A moment bootstrap for the Hubbard model with correlated hopping on the square lattice at n = 7/4

Spin-½ electrons move on an infinite two-dimensional lattice. The bond vectors, in the lattice basis, are (1,0), (0,1). Each site has four bonds.

  H = Σ_bonds [−t T_ij + κ(X_ij + X_ji)] + Σ_sites U d_i,

with T_ij = Σ_σ (c†_iσ c_jσ + h.c.), n_i = n_i↑ + n_i↓, d_i = n_i↑ n_i↓ and X_ij = Σ_σ (c†_iσ c_jσ + h.c.) n_i,−σ. Here t = 1, κ = 0.8 and U = 4. There are n = 7/4 electrons per site, and e is the ground-state energy per site. Which families of operators raise the lower bound on e most?

Bounds on e are rounded outwards (lower ones down, upper ones up), and a tiny safety margin can shift even round values. Gaps and percentages come from the rounded bounds.

For any operators O_a, the matrix ⟨O_a† O_b⟩ is positive semidefinite. The expectation values (moments) of a ground state averaged over the symmetries of H obey this. So the least energy of all symmetric moments that do, and that have the given density, is a lower bound, which a sum of squares certifies. Sites are named by position, so 10 is the site at (1,0). The equation of motion
  [c↑(11), H] = −[c↑(01) + c↑(10) + c↑(12) + c↑(21)] + 0.8 n↓(01) c↑(01) + 0.8 n↓(10) c↑(10) + 4 n↓(11) c↑(11) + 0.8 n↓(12) c↑(12) + 0.8 n↓(21) c↑(21) + 0.8 [c†↓(01) + c†↓(10) + c†↓(12) + c†↓(21)] c↓(11) c↑(11) + 0.4 n(11) [c↑(01) + c↑(10) + c↑(12) + c↑(21)] − 0.8(S(11)·σ [c(01) + c(10) + c(12) + c(21)])↑
suggests which O to try, with S_i the spin at i and σ the Pauli matrices.

Positive density matrices on single bonds, kept throughout, give e ≥ 2.39999. At that optimum the amplitudes g = ⟨c†_i↑ c_j↑⟩ around a site have Σg² = 4 × 0.125² ≈ 0.063, within Pauli's limit ⟨n↑⟩(1 − ⟨n↑⟩) = 0.875 × 0.125 ≈ 0.109. Operators are taken from windows: those of radius 0 to 3, counted in bonds, around the sites 00 01 10 hold 3, 10, 21 and 36 sites. Taking as O every c_i and c†_i in the largest window gives 2.44687. That optimum has Σg² = 4 × 0.105² ≈ 0.044. The site is empty, spin up, spin down or doubly occupied with probabilities 0.003, 0.122, 0.122 and 0.753, for which Cauchy–Schwarz allows 0.122(√0.003 + √0.753)² ≈ 0.104. Adding b_iσ = (2n_i,−σ − 1)c_iσ gives 2.51036. With windows of radius 0, 1, 2 and 3 this bound is 2.39999, 2.46447, 2.49910 and 2.51036.

Upper bounds come from trial states. Uncorrelated sites, filled at random so as to minimize just the on-site terms, have energy 3. A Hartree–Fock state (local spins up to 0.12, a net spin of 0.12 per site) gives e ≤ 2.60619. Separate strips holding 7/8 of the bonds, in matrix-product states of bond dimension 120, give e ≤ 2.60148. A gap is the distance from a lower bound to 2.60148, relative to the energy 3 − 2.60148 = 0.39852 gained over the uncorrelated sites.

Each round now tries every remaining family and keeps the best. One-site operators fill the window of radius 2, and the others that of radius 1, which has 12 bonds. Here a pair i, j is a bond; l is two bonds from i; ñ_i = n_i − 1. Adjoints and all spin components are included. The 4-site ρ is the density matrix of the sites 00 01 10 11. A ground state also has ⟨[H, O]⟩ = 0, which is tried for number-conserving O of low degree whose equation needs no new moments. Each entry is the rise of the rounded lower bound, in percent of the distance 0.09112 from 2.51036 to the upper bound, and 0 stands for anything under 0.05.
family | new moments at first | round 1 | round 2 | round 3 | round 4 | round 5 | round 6
{n_i, n_i², S_i, c†_i c_j} | 132 | 0 | 0 | 0 | 0.2 | 0.2 | 0.1
{c_i c_i, c_i c_j} | 48 | 0 | 0 | 0 | 0 | 0 | 0
ñ_i c_j | 111 | 5.8 | 4.5 | 2.8 | 0.3 | 0.2 | 0.1
S_i c_j | 137 | 14.8 | 3.1 | 4.4 | 2.0 | kept | kept
c†_i c_j c_j | 111 | 0 | 0 | 0.2 | 0.1 | 0.2 | 0.2
S_i S_j | 30 | 0 | 0 | 0 | 0 | 0 | 0
S_i b_j | 137 | 15.9 | kept | kept | kept | kept | kept
ñ_i b_j | 111 | 5.8 | 5.6 | 4.6 | kept | kept | kept
S_i c_l | 249 | 6.7 | 7.8 | kept | kept | kept | kept
S_i S_l | 57 | 0 | 0 | 0 | 0 | 0 | 0
4-site ρ | 162 | 0 | 3.7 | 2.2 | 1.0 | 0.3 | kept
⟨[H, O]⟩ = 0 | 0 | no equations | no equations | no equations | no equations | no equations | no equations
Once S_i b_j is in, the gain from 4-site ρ grows from 0% to 3.7%. Most of what S_i c_j offered in round 1 is also supplied by S_i b_j. Most of what ñ_i c_j offered in round 3 is also supplied by ñ_i b_j.

In the ladder each row adds to those above it. The last columns are some uncertified means at one optimum. Sums and limits use their unrounded values.
added | moments | largest matrix | seconds for this solve alone | lower bound | gap | d_i | T_ij | X_ij | S_i·S_j | Σg² | its Cauchy–Schwarz limit
bonds only | 10 | 4 | <0.1 | 2.39999 | 51% | 0.750 | −0.500 | −0.500 | 0.000 | 0.063 | 0.094
c_i | 32 | 36 | <0.1 | 2.44687 | 39% | 0.753 | −0.421 | −0.439 | −0.011 | 0.044 | 0.104
b_i | 76 | 72 | 0.1 | 2.51036 | 23% | 0.750 | −0.407 | −0.408 | −0.034 | 0.041 | 0.095
S_i b_j | 213 | 96 | 0.4 | 2.52481 | 19% | 0.750 | −0.395 | −0.395 | 0.003 | 0.039 | 0.095
S_i c_l | 593 | 130 | 2 | 2.53188 | 17% | 0.750 | −0.382 | −0.386 | −0.006 | 0.037 | 0.098
ñ_i b_j | 810 | 154 | 3 | 2.53605 | 16% | 0.751 | −0.376 | −0.381 | −0.006 | 0.035 | 0.099
S_i c_j | 1156 | 178 | 8 | 2.53785 | 16% | 0.750 | −0.373 | −0.378 | −0.006 | 0.035 | 0.097
4-site ρ | 1276 | 178 | 11 | 2.53813 | 16% | 0.750 | −0.373 | −0.378 | −0.006 | 0.035 | 0.097
c†_i c_j c_j | 1552 | 202 | 12 | 2.53827 | 16% | 0.750 | −0.373 | −0.378 | −0.006 | 0.035 | 0.097
all the others at once | 2189 | 226 | 22 | 2.53843 | 16% | 0.750 | −0.372 | −0.377 | −0.007 | 0.035 | 0.097

From the bound 2.53827 after round 6, leaving out b_i costs 0.00679; S_i c_l costs 0.00596; c_i costs 0.00548; S_i b_j costs 0.00203; S_i c_j costs 0.00115; ñ_i b_j costs 0.00039; 4-site ρ costs 0.00025; c†_i c_j c_j costs 0.00014.

The gap 0.06305 of the best bound splits among the terms of H by the difference of their uncertified means:
term | coefficient per site | mean in the bound | in the best trial state | part of the gap
d_i | 4 | 0.75029 | 0.75034 | 0.0002
T_ij | −2 | −0.3725 | −0.3168 | −0.111
X_ij | 3.2 | −0.3774 | −0.3230 | 0.174

Result: 2.53843 ≤ e ≤ 2.60148, a gap of 16%. The best mean-field energy found, 2.60619, is too high by 0.00471 to 0.06776.